An electron in a layer with a Coulomb-like wall potential and an electric field: hypervirial bounds

In effective atomic units, H = −½ d²/dz² − 0.5/z + ½z acts in the 1D continuum region 0 < z < 2, with ψ = 0 on both walls. The electric force is 0.5, towards the left wall. Use moments of the density to locate E, the second level, and its force on the wall at z = R = 2, meaning −∂E/∂R at fixed potential.

Bounds, including intermediate ones, are rounded outwards (lower ones down, upper ones up). Gaps come from the printed numbers.

With z = 2x and e = 8E, u = ψ obeys −u″ + Qu = eu, where Q = −2/x + 8x. Let ∫u² dx = 1 and w = u′(1)². For g(0) = 0, the commutator with g∂ + ∂g gives ⟨Dg⟩ = g(1)w, where Dg = ½g‴ + 2(e − Q)g′ − Q′g. So
  g = x: w = 2e + 2⟨1/x⟩ − 24⟨x⟩
  g = x²: w = 4e⟨x⟩ + 6 − 40⟨x²⟩
  g = x³: w = 6e⟨x²⟩ + 3 + 10⟨x⟩ − 56⟨x³⟩
  g = x⁴: w = 8e⟨x³⟩ + 12⟨x⟩ + 14⟨x²⟩ − 72⟨x⁴⟩
  g = x⁵: w = 10e⟨x⁴⟩ + 30⟨x²⟩ + 18⟨x³⟩ − 88⟨x⁵⟩
  g = x⁶: w = 12e⟨x⁵⟩ + 60⟨x³⟩ + 22⟨x⁴⟩ − 104⟨x⁶⟩
  g = x⁷: w = 14e⟨x⁶⟩ + 105⟨x⁴⟩ + 26⟨x⁵⟩ − 120⟨x⁷⟩
If Dg > 0 inside and g(1) ≤ 0, the two sides have opposite signs, so no level has that e. Dg is linear in e, so checking two energies excludes all between. The windows below are placed knowing the levels, from local-energy bounds.

g = x − 34x² + 165x³ − 295x⁴ + 225x⁵ − 62x⁶ has g(1) = 0 and
  x·Dg = e(2x − 136x² + 990x³ − 2360x⁴ + 2250x⁵ − 744x⁶) + 2 + 291x − 1914x² + 3980x³ − 8910x⁴ + 19876x⁵ − 19800x⁶ + 6448x⁷.
At e = 16 that is 2 + 323x − 4090x² + 19820x³ − 46670x⁴ + 55876x⁵ − 31704x⁶ + 6448x⁷, which stays above 1.6 on 0 < x < 1, coming closest near x = 0.26.
At e = 21 that is 2 + 333x − 4770x² + 24770x³ − 58470x⁴ + 67126x⁵ − 35424x⁶ + 6448x⁷, which stays above 0.43 on 0 < x < 1, coming closest near x = 0.69.
This excludes 16 ≤ e ≤ 21.

g = 3x − 14x² − 102x³ + 594x⁴ − 1058x⁵ + 793x⁶ − 216x⁷ has g(1) = 0 and
  x·Dg = e(6x − 56x² − 612x³ + 4752x⁴ − 10580x⁵ + 9516x⁶ − 3024x⁷) + 6 − 390x + 6036x² − 22864x³ + 34248x⁴ − 48002x⁵ + 87488x⁶ − 82472x⁷ + 25920x⁸.
At e = 24 that is 6 − 246x + 4692x² − 37552x³ + 148296x⁴ − 301922x⁵ + 315872x⁶ − 155048x⁷ + 25920x⁸, which stays above 1.4 on 0 < x < 1, coming closest near x = 0.69.
At e = 26 that is 6 − 234x + 4580x² − 38776x³ + 157800x⁴ − 323082x⁵ + 334904x⁶ − 161096x⁷ + 25920x⁸, which stays above 0.55 on 0 < x < 1, coming closest near x = 0.22.
This excludes 24 ≤ e ≤ 26.

Local-energy bounds show that the second level is the only one between e = 26 and 61, with the next Δ ≈ 48.6 higher. For each degree of g, linear programs extend chains of excluded windows inwards from those two values until the steps become small, each aimed part of the way to the known level and checked exactly. On what is left, any g with g(1) = 1 puts w between the extremes of Dg.
degree | new windows | e ≥ | e ≤ | gap/Δ | w ≥ | w ≤ | seconds
4 | 0 | 26 | 61 | 0.72 | – | – | 0.05
6 | 0 | 26 | 61 | 0.72 | – | – | 0.07
8 | 4 | 32 | 61 | 0.60 | – | – | 0.2
10 | 4 | 36 | 61 | 0.51 | – | – | 0.2
12 | 16 | 37.1 | 39.3 | 0.045 | 68.3 | 73.8 | 0.7
14 | 13 | 37.1 | 38.2 | 0.023 | 68.3 | 71.1 | 0.6
16 | 11 | 37.14 | 37.85 | 0.015 | 68.4 | 70.3 | 0.7
The best of these give 4.642 ≤ E ≤ 4.732, and the force w/(2R³) = w/16 lies between 4.27 and 4.40.

The eigenfunction has e ≈ 37.19, ⟨1/x⟩ ≈ 3.1972, ⟨x⟩ ≈ 0.50936 and ⟨x²⟩ ≈ 0.33056 (uncertified), so the first relation reads w ≈ 74.38 + 6.39 − 12.22 ≈ 68.6.